Grand potential of free fermions on the face-centred cubic lattice with two types of bond at T = 1

The infinite face-centred cubic lattice has a site at each integer (r₁,r₂,r₃). Sites that differ by (1,0,0), (0,1,0), (0,0,1), (1,−1,0) or (1,0,−1) share a bond of type 1, and those that differ by (0,1,−1) share a bond of type 2. Spinless fermions hop with the one-particle matrix h, whose elements are −1 on type 1 and −2 on type 2, with site energies 1 measured from the chemical potential. With Boltzmann's constant 1, bound W = 1/2 − T ln 2 − Ω, where Ω is the grand potential per site.

Bounds are rounded outwards (lower ones down, upper ones up), and the gaps between them come from the printed numbers.

Over h's eigenvalues ε, Ω = ⟨ε⟩/2 − T⟨ln 2cosh(ε/2T)⟩. So W is the mean of g(x) = ln cosh((1/2)√x) over the spectrum of x = h². As a sum of T ln(1 + x/ν²) over Matsubara frequencies ν, g has derivatives of alternating sign. The largest absolute row sum of h is 15, so x ≤ 225.

Summing the squares in a row of hᵏ gives the diagonal of h²ᵏ.
h²: 2×2² + 11×1² = 19; h⁴: 19² + 4×6² + 20×4² + 18×2² + 10×1² = 907; h⁶: 2×90² + 2×66² + 8×54² + 10×24² + 8×21² + 16×18² + 17² + 16×15² + 18×12² + 10×9² + 2×8² + 12×6² + 32×3² + 10×1² = 70861.

For k = 0, 1, …, the moments mₖ = ⟨xᵏ⟩ begin 1, 19, 907, 70861, 7333243, 876394369, 113027194501, 15255843813523. The means of (225 − x)xᵏ begin 206, 3368, 133214, 8610482, 773585306, 84161538524.

A Gauss, Radau or Lobatto rule replaces the spectrum by a few weighted nodes with the same moments up to order K, fixing none, one or both ends of x's range as nodes. The others are the roots of a polynomial that is orthogonal under the weight which vanishes at those ends. The rule integrates a Hermite interpolant of g, whose remainder has one sign, so rules with a node at 0 give lower bounds and the others upper bounds.
K = 1: Lobatto gives (206/225) g(0) + (19/225) g(225), so W ≥ 0.574.
   Gauss gives g(19), so W ≤ 1.500.
K = 2: Radau gives (546/907) g(0) + (361/907) g(907/19), so W ≥ 1.099.
   Radau gives 0.9873 g(1684/103) + 0.012703 g(225) ≈ 1.3289 + 0.0865, so W ≤ 1.416.
K = 3: Lobatto gives 0.5371 g(0) + 0.4592 g(39.55) + 0.003727 g(225) ≈ 0 + 1.126 + 0.025, so W ≥ 1.151.
   Gauss, from the roots of 91x² − 8938x + 87285, gives 0.8950 g(11.00) + 0.1050 g(87.22) ≈ 0.896 + 0.418, so W ≤ 1.314.
K = 4: Radau, from the roots of 17457x² − 2502023x + 54332336, gives 0.4165 g(0) + 0.5454 g(26.68) + 0.03812 g(116.6) ≈ 0 + 1.034 + 0.179, so W ≥ 1.213.
   Radau, from the roots of 268311x² − 22084909x + 187568893, gives 0.8543 g(9.617) + 0.14437 g(72.694) + 0.001285 g(225) ≈ 0.7701 + 0.5154 + 0.0087, so W ≤ 1.295.

Gaps are relative to the last row's midpoint, W ≈ 1.25, and some odd K are skipped.
K | W ≥ | W ≤ | gap/W
5 | 1.221 | 1.264 | 3.4%
6 | 1.236 | 1.259 | 1.8%
7 | 1.238 | 1.252 | 1.1%
8 | 1.2434 | 1.2505 | 0.57%
10 | 1.2453 | 1.2477 | 0.19%
12 | 1.24601 | 1.24676 | 0.060%
14 | 1.24623 | 1.24649 | 0.021%
These rules and 14 exact moments took 0.2 s. The high-temperature series begins with about 2.3750 − 4.7240 + 24.605 − 193.24 ≈ −171.0, with growing terms. Over a range of T, K = 8 gives:
T | W ≥ | W ≤
4 | 0.536478 | 0.536479
2 | 0.88908 | 0.88924
1 | 1.2434 | 1.2505
1/2 | 1.484 | 1.527
1/4 | 1.611 | 1.695

Now reverse the hopping's sign on the (1,0,−1) bonds.
h²: 2×2² + 11×1² = 19; h⁴: 19² + 2×8² + 2×6² + 16×4² + 20×2² + 10×1² = 907; h⁶: 2×90² + 2×66² + 55² + 6×54² + 2×33² + 2×24² + 2×21² + 10×18² + 8×15² + 18×12² + 10×9² + 2×8² + 20×6² + 44×3² + 10×1² = 59341.
The moments become 1, 19, 907, 59341, 4575355, 390325249, …, first differing at m₃. With the same K for both models, it takes K = 6 to prove that this raises Ω, by W ≤ 1.223 against the old bound, W ≥ 1.236.